Does a four-body molecule of mass ratio 50 lie below its two atoms?

In the 3D continuum and in atomic units, two particles of mass 50 and charge 1 and two of mass 1 and charge −1 interact by Coulomb forces alone. No exchange symmetry is imposed. Bound E, the bottom of the spectrum at zero total momentum.

Final and intermediate bounds are rounded outwards (lower ones down, upper ones up), with their coefficients rounded in the safe direction. Percentages come from the printed bounds, and any after "at least" is rounded down.

1. Hylleraas and Ore's state. Call the positive particles 3 and 4, a distance R apart. Take ψ = φ + χ, with φ = exp(−(5r₁₃ + r₁₄ + 5r₂₄ + r₂₃)/2) and χ the same with 1 and 2 swapped. ψ is also unchanged by swapping 3 with 4, or (1, 2) with (3, 4). So the two repulsions, the four attractions and the four ⟨p²⟩ are each equal, and χ² counts as φ². At fixed R the integrals over 1 and 2 factor into convolutions, here divided by 4π.
For φ², in units of 1/1728, e^(−5r) with e^(−r) gives f = −(5/R − 30)e^(−R) + (5/R + 6)e^(−5R). A factor 1/r on the first gives g = −(6/R − 72)e^(−R) + (6/R)e^(−5R) and one on the second gives h = (30/R)e^(−R) − (30/R + 72)e^(−5R).
The norm is ∫f²R² = 62752/375, each repulsion is ∫f²R = 131.36 + 25·ln(9/5) ≈ 146.0547, and the attractions are ∫fgR² = 431.36 and ∫fhR² = 148.736. By parts, each p² gives (5∫fgR² + ∫fhR²)/2 = 1152.768.
For φχ, in units of 1/108, e^(−3r) with e^(−3r) gives f = (1 + 3R + 3R²)e^(−3R). A factor 1/r on the first gives g = (3 + 9R)e^(−3R).
The norm is ∫f²R² = 11/72, each repulsion is ∫f²R = 25/108, and the attractions are ∫fgR² = 7/24. With θ the angle at 1, ∇₁φ·∇₁χ = (5/2 + (13/2)·cos θ)φχ, and by parts 1 + cos θ averages like 2/(3r₁₃). So each p² gives (13/3)∫fgR² − 4∫f²R² = 47/72.
Adding them with the weights 1 and (16)², the squared ratio of their units, ⟨pᵢ²⟩ ≤ 6.39323 for all four, and the four attractions less the two repulsions are at least 5.07741. As Σ 1/(2mᵢ) = 1.02, the best dilation gives E ≤ −5.07741²/(4·1.02·6.39323) ≤ −0.9883.

2. Equal shares. Drop the repulsions, and let each particle split its kinetic energy equally among its attractive pairs. Each of the 4 pairs is a hydrogen atom, ak² − 1/r ≥ −1/(4a), where k is conjugate to r and a = 1/200 + 1/4 = 0.255. So E ≥ −4/(4·0.255) = −200/51 ≥ −3.9216.

3. Tuned shares. Write the momenta as Q/2 + uᵢ for the positive particles and −Q/2 + vⱼ for the negative ones, where Σ uᵢ = Σ vⱼ = 0. Let S = Σ uᵢ² and S′ = Σ vⱼ². The commutators of rᵢⱼ with uᵢ, −vⱼ and Q are 1/2, 1/2 and 1 times the canonical one. The kinetic energy is S/100 + S′/2 + 0.255Q². Since (1/2)·0.131 + (1/2)·0.93 + 0.4695 = 1, k = 0.131uᵢ − 0.93vⱼ + 0.4695Q is conjugate to rᵢⱼ, and Σ k² ≤ 0.034322S + 1.7298S′ + 0.88173Q². With a = 0.289, aΣ k² is at most the kinetic energy, term by term, so E ≥ −4/(4·0.289) = −1000/289 ≥ −3.4603.

4. Onsager's argument. Split 1/r = w + s with s = δ/(e^(δr) − 1). At wavenumber cδ, w's Fourier transform is proportional to 1/c² − Σ 2n/(n² + c²)², which is positive (Mathieu). So Σ qᵢqⱼw ≥ 0 with i = j included, and w(0) = δ/2. The w terms of all pairs are at least −(2 + 2)δ/4. Of the s terms keep only the attractions, with the last step's a and Hulthén's ak² − s ≥ −(1 − aδ)²/(4a):
E ≥ −4(1 − 0.289δ)²/(4·0.289) − δ ≥ −3.4603 + δ − 0.289δ². At δ = 1.7, E ≥ −2.5956.

Result: −2.5956 ≤ E ≤ −0.9883. Relative to the binding of two separate atoms, 50/51, the gaps are 299% (equal shares), 252% (tuned shares) and 164% (Onsager). Two separate atoms of reduced mass 50/51 have the energy −50/51. The trial state is at least 0.80% lower, so the system can't split that way (an ion and a free particle aren't examined). Both energies scale with the reduced mass, so that holds at every mass ratio.